A one-dimensional cluster A₂B₂ with contact forces

The real line holds two bosons A of mass 1 and two bosons B of mass 3. H = Σpᵢ²/2mᵢ + Σgᵢⱼδ(xᵢ − xⱼ) over six pairs (ħ = 1), where g(AA) = −3, g(AB) = −2 and g(BB) = −1. Is A₂B₂ stable, and where is the bottom E of its spectrum?

Decimal bounds, including those on the margin of stability, are rounded outwards (lower ones down, upper ones up). Percentages come from the printed bounds.

A pair of reduced mass μ has the cusp exp(−κ|x|), with κ = −μg: κ(AA) = 3 × 1/2 = 3/2, κ(AB) = 2 × 3/4 = 3/2 and κ(BB) = 1 × 3/2 = 3/2. So A₂ is bound at −½ × 3/2 × 3 = −9/4, AB is bound at −½ × 3/2 × 2 = −3/2 and B₂ is bound at −½ × 3/2 × 1 = −3/4.

Hall–Post: the internal kinetic energy is the sum of the pairs' relative ones with weights (mᵢ + mⱼ)/8, and each weight divides that pair's energy. That gives E ≥ −(9/4)/(1/4) − 4 × (3/2)/(1/2) − (3/4)/(3/4) = −22.

Barta: E is at least the least Hψ/ψ of any positive ψ. The product ψ of the six cusps cancels every δ, and decays in each gap at the rate a = Σκ of the pairs spanning it. With vᵢ = −∂ᵢ ln ψ/mᵢ, the four orderings up to reflection have
ordering | a | v | Hψ/ψ = −Σ½mv² | probability
AABB | 9/2, 6, 9/2 | −9/2, −3/2, 1/2, 3/2 | −81/8 − 9/8 − 3/8 − 27/8 = −15 | 1/3
ABAB | 9/2, 6, 9/2 | −9/2, −1/2, 3/2, 3/2 | −81/8 − 3/8 − 9/8 − 27/8 = −15 | 1/3
ABBA | 9/2, 6, 9/2 | −9/2, −1/2, 1/2, 9/2 | −81/8 − 3/8 − 3/8 − 81/8 = −21 | 1/6
BAAB | 9/2, 6, 9/2 | −3/2, −3/2, 3/2, 3/2 | −27/8 − 9/8 − 9/8 − 27/8 = −9 | 1/6
The least value, in ABBA, proves E ≥ −21. The probabilities go as 1/Πa, halved for ABBA and BAAB with no separate mirror image, and averaging gives E ≤ −15.

The v need not be a gradient. Squaring ∂ᵢ + mᵢvᵢ proves E ≥ −max Σ½mv² whenever the separation speeds of two neighbours, before and after their exchange, add up to at least −2g: 6 for AA, 4 for AB and 2 for BB. The optimum rounds to this, with v reversed and negated in mirror images.
ordering | v | Σ½mv²
AABB | −4.54, −1.54, 0.52, 1.52 | 15.3628
ABAB | −4.2, −0.79, 1.15, 1.82 | 15.386
ABBA | −3.83, −0.5, 0.5, 3.83 | 15.4189
BAAB | −2.09, −1.5, 1.5, 2.09 | 15.3543
In AABB, for instance, AA has 2 × 3 = 6, AB has 2.06 + 1.94 = 4 with ABAB and BB has 2 × 1 = 2. Hence E ≥ −15.4189.

For an upper bound, let the rate in a gap depend freely on the two groups that it separates: a = 4.3 for A–AB₂, 5.1 for B–A₂B, 6 for A₂–B₂ and 6.3 for AB–AB.
ordering | probability | v | Σ½mv² | contacts Σga
AABB | 0.3426 | −4.3, −1.7, 0.3, 1.7 | 15.16 | −12.9 − 12 − 5.1 = −30
ABAB | 0.3263 | −4.3, −2/3, 1.2, 1.7 | 14.97 | −8.6 − 12.6 − 10.2 = −31.4
ABBA | 0.1935 | −4.3, −2/3, 2/3, 4.3 | 19.82 | −8.6 − 6.3 − 8.6 = −23.5
BAAB | 0.1376 | −1.7, −1.2, 1.2, 1.7 | 10.11 | −10.2 − 18.9 − 10.2 = −39.3
The unrounded entries give E ≤ −15.1737, and sums of 3, 8 and 24 such functions, with identical particles told apart and then symmetrized, give −15.2112, −15.2444 and −15.2516 (0.78 s).

Against E ≤ −15.2516, relative gaps are 44% for Hall–Post, 38% for Barta and 0.85% for the unrounded v, whose bound is −15.3820 (5 ms). Uncertified, the optimum's multipliers (and the trial state) give probability 0.346 (0.342) to AABB, 0.320 (0.325) to ABAB and 0.228 (0.206) to ABBA, the trial state's three likeliest orderings, while ⟨δ⟩ is 2.40 (2.36) for AA, 2.60 (2.57) for AB and 2.78 (2.90) for BB.

The same bound on the fragments gives thresholds of at least −7.0840 for B + A₂B, at least −5.1208 for A + AB₂, −3 for AB + AB and −3 for A₂ + B₂. So A₂B₂ is stable, by at least 8.1676, or about 54% of |E|.